Three particles on a line with contact forces, of masses 3, 2 and 6

In the 1D continuum (ħ = 1), three particles with masses 3, 2 and 6 have
H = p₁²/6 + p₂²/4 + p₃²/12 − δ(x₁₂) − 2δ(x₁₃) − 6δ(x₂₃).
E is the bottom of the spectrum at zero total momentum. Here xᵢⱼ = xᵢ − xⱼ.

Final and intermediate bounds are rounded outwards (lower ones down, upper ones up). Percentage gaps come from the printed bounds.

1. Pairs. If the momentum k is conjugate to a separation x, the lowest level of ak² − gδ(x) is −g²/(4a). A sum of such terms is at least the sum of their minima, and repulsions can be dropped. If each particle splits its kinetic energy equally among its pairs, they get a = 5/24, 1/8, 1/6, and E ≥ −(1/(5/24) + 4/(1/8) + 36/(1/6))/4 = −63.2.

2. Better shares. Each of these momenta is conjugate to its pair's separation, and is squared using p₁ + p₂ + p₃ = 0:
k₁₂ = 3p₁/4 − p₂/4, k₁₂² = 3p₁²/4 + p₂²/4 − 3p₃²/16
k₁₃ = 0.9p₁ − p₃/10, k₁₃² = 0.9p₁² − 0.09p₂² + p₃²/10
k₂₃ = 3p₂/4 − p₃/4, k₂₃² = −3p₁²/16 + 3p₂²/4 + p₃²/4
The kinetic energy is at least 0.0868k₁₂² + 0.18k₁₃² + 0.326k₂₃², term by term:
p₁²: (3/4)·0.0868 + 0.9·0.18 − (3/16)·0.326 ≤ 1/6
p₂²: (1/4)·0.0868 − 0.09·0.18 + (3/4)·0.326 = 1/4
p₃²: −(3/16)·0.0868 + 0.1·0.18 + (1/4)·0.326 ≤ 1/12
So E ≥ −(1/0.0868 + 4/0.18 + 36/0.326)/4 ≥ −36.05.

3. Local energy. The kinks of ψ = exp(−0.2(6|x₁₂| + 20|x₁₃| + 45|x₂₃|)) cancel every δ. With the particles in a given order, ψ decays along each gap at a rate that sums the coefficients across it. Let Q = Σ (change of rate at a particle)²/(its mass). With rates in units of 0.2, Hψ/ψ = −0.02Q. Up to symmetry the orders are
123: rates 26, 65; Q = 26²/3 + 39²/2 + 65²/6 = 1690
132: rates 26, 51; Q = 26²/3 + 25²/6 + 51²/2 = 1630
213: rates 51, 65; Q = 51²/2 + 14²/3 + 65²/6 = 2070
By Barta's inequality the worst order, 213, gives E ≥ −0.02·2070 = −41.4.

4. The same ψ as a trial state. An order's weight is its relative multiplicity (1 unless marked) over the product of its rates:
Σ weights = 1/1690 + 1/1326 + 1/3315 = 71/43095 ≤ 0.0016476,
Σ weights·Q = 1690/1690 + 1630/1326 + 2070/3315 = 1892/663 ≥ 2.8536,
so E ≤ −0.02·2.8536/0.0016476 ≤ −34.63.

Result: −36.05 ≤ E ≤ −34.63. Relative to the trial state's total binding, 34.63, the gaps are 82.5% (equal shares), 4.1% (tuned shares) and 19.5% (local energy). Orders equivalent to 213 hold 18.3% of ψ², and those equivalent to 132, with the largest weight, hold 45.8%.

The same argument bounds each pair of fragments. Their largest Q add up to one of these values, each shown for one split:
23 and 1: 45²/2 + 45²/6 = 1350
13 and 2: 20²/3 + 20²/6 = 200
12 and 3: 6²/3 + 6²/2 = 30
So the break-up threshold is at least −0.02·1350 = −27, and the cluster is bound by at least 7.63.

Second case. Three particles with masses 3, 6 and 2 have
H = p₁²/6 + p₂²/12 + p₃²/4 − 2δ(x₁₂) − 2δ(x₁₃) − δ(x₂₃).

1. Pairs. If each particle splits its kinetic energy equally among its pairs, they get a = 1/8, 5/24, 1/6, and E ≥ −(4/(1/8) + 4/(5/24) + 1/(1/6))/4 = −14.3.

2. Better shares. Each of these momenta is conjugate to its pair's separation, and is squared using p₁ + p₂ + p₃ = 0:
k₁₂ = p₁/2 − p₂/2, k₁₂² = p₁²/2 + p₂²/2 − p₃²/4
k₁₃ = 0.3p₁ − 0.7p₃, k₁₃² = 0.3p₁² − 0.21p₂² + 0.7p₃²
k₂₃ = p₂/4 − 3p₃/4, k₂₃² = −3p₁²/16 + p₂²/4 + 3p₃²/4
The kinetic energy is at least 0.215k₁₂² + 0.283k₁₃² + 0.14k₂₃², term by term:
p₁²: (1/2)·0.215 + 0.3·0.283 − (3/16)·0.14 ≤ 1/6
p₂²: (1/2)·0.215 − 0.21·0.283 + (1/4)·0.14 ≤ 1/12
p₃²: −(1/4)·0.215 + 0.7·0.283 + (3/4)·0.14 ≤ 1/4
So E ≥ −(4/0.215 + 4/0.283 + 1/0.14)/4 ≥ −9.98.

3. Local energy. The kinks of ψ = exp(−0.1(40|x₁₂| + 24|x₁₃| + 15|x₂₃|)) cancel every δ. With rates in units of 0.1, Hψ/ψ = −0.005Q. Up to symmetry the orders are
123: rates 64, 39; Q = 64²/3 + 25²/6 + 39²/2 = 2230
132: rates 64, 55; Q = 64²/3 + 9²/2 + 55²/6 = 1910
213: rates 55, 39; Q = 55²/6 + 16²/3 + 39²/2 = 1350
By Barta's inequality the worst order, 123, gives E ≥ −0.005·2230 = −11.15.

4. The same ψ as a trial state.
Σ weights = 1/2496 + 1/3520 + 1/2145 = 79/68640 ≤ 0.0011510,
Σ weights·Q = 2230/2496 + 1910/3520 + 1350/2145 ≥ 2.0654,
so E ≤ −0.005·2.0654/0.0011510 ≤ −8.97.

Result: −9.98 ≤ E ≤ −8.97. Relative to the trial state's total binding, 8.97, the gaps are 59.4% (equal shares), 11.3% (tuned shares) and 24.3% (local energy). Orders equivalent to 123 hold 34.8% of ψ², and those equivalent to 213, with the largest weight, hold 40.5%.

The same argument bounds each pair of fragments. Their largest Q add up to one of these values, each shown for one split:
23 and 1: 15²/6 + 15²/2 = 150
13 and 2: 24²/3 + 24²/2 = 480
12 and 3: 40²/3 + 40²/6 = 800
So the break-up threshold is at least −0.005·800 = −4, and the cluster is bound by at least 4.97.

Third case. Three particles with masses 6, 3 and 2 have
H = p₁²/12 + p₂²/6 + p₃²/4 − 2δ(x₁₂) − 6δ(x₁₃) − δ(x₂₃).

1. Pairs. If each particle splits its kinetic energy equally among its pairs, they get a = 1/8, 1/6, 5/24, and E ≥ −(4/(1/8) + 36/(1/6) + 1/(5/24))/4 = −63.2.

2. Better shares. Each of these momenta is conjugate to its pair's separation, and is squared using p₁ + p₂ + p₃ = 0:
k₁₂ = p₁/8 − 7p₂/8, k₁₂² = p₁²/8 + 7p₂²/8 − 7p₃²/64
k₁₃ = p₁/4 − 3p₃/4, k₁₃² = p₁²/4 − 3p₂²/16 + 3p₃²/4
k₂₃ = 3p₂/4 − p₃/4, k₂₃² = −3p₁²/16 + 3p₂²/4 + p₃²/4
The kinetic energy is at least 0.171k₁₂² + 0.324k₁₃² + 0.102k₂₃², term by term:
p₁²: (1/8)·0.171 + (1/4)·0.324 − (3/16)·0.102 ≤ 1/12
p₂²: (7/8)·0.171 − (3/16)·0.324 + (3/4)·0.102 ≤ 1/6
p₃²: −(7/64)·0.171 + (3/4)·0.324 + (1/4)·0.102 ≤ 1/4
So E ≥ −(4/0.171 + 36/0.324 + 1/0.102)/4 ≥ −36.08.

3. Local energy. The kinks of ψ = exp(−0.2(20|x₁₂| + 45|x₁₃| + 6|x₂₃|)) cancel every δ. With rates in units of 0.2, Hψ/ψ = −0.02Q. Up to symmetry the orders are
123: rates 65, 51; Q = 65²/6 + 14²/3 + 51²/2 = 2070
132: rates 65, 26; Q = 65²/6 + 39²/2 + 26²/3 = 1690
213: rates 26, 51; Q = 26²/3 + 25²/6 + 51²/2 = 1630
By Barta's inequality the worst order, 123, gives E ≥ −0.02·2070 = −41.4.

4. The same ψ as a trial state.
Σ weights = 1/3315 + 1/1690 + 1/1326 = 71/43095 ≤ 0.0016476,
Σ weights·Q = 2070/3315 + 1690/1690 + 1630/1326 = 1892/663 ≥ 2.8536,
so E ≤ −0.02·2.8536/0.0016476 ≤ −34.63.

Result: −36.08 ≤ E ≤ −34.63. Relative to the trial state's total binding, 34.63, the gaps are 82.5% (equal shares), 4.2% (tuned shares) and 19.5% (local energy). Orders equivalent to 123 hold 18.3% of ψ², and those equivalent to 213, with the largest weight, hold 45.8%.

The same argument bounds each pair of fragments. Their largest Q add up to one of these values, each shown for one split:
23 and 1: 6²/3 + 6²/2 = 30
13 and 2: 45²/6 + 45²/2 = 1350
12 and 3: 20²/6 + 20²/3 = 200
So the break-up threshold is at least −0.02·1350 = −27, and the cluster is bound by at least 7.63.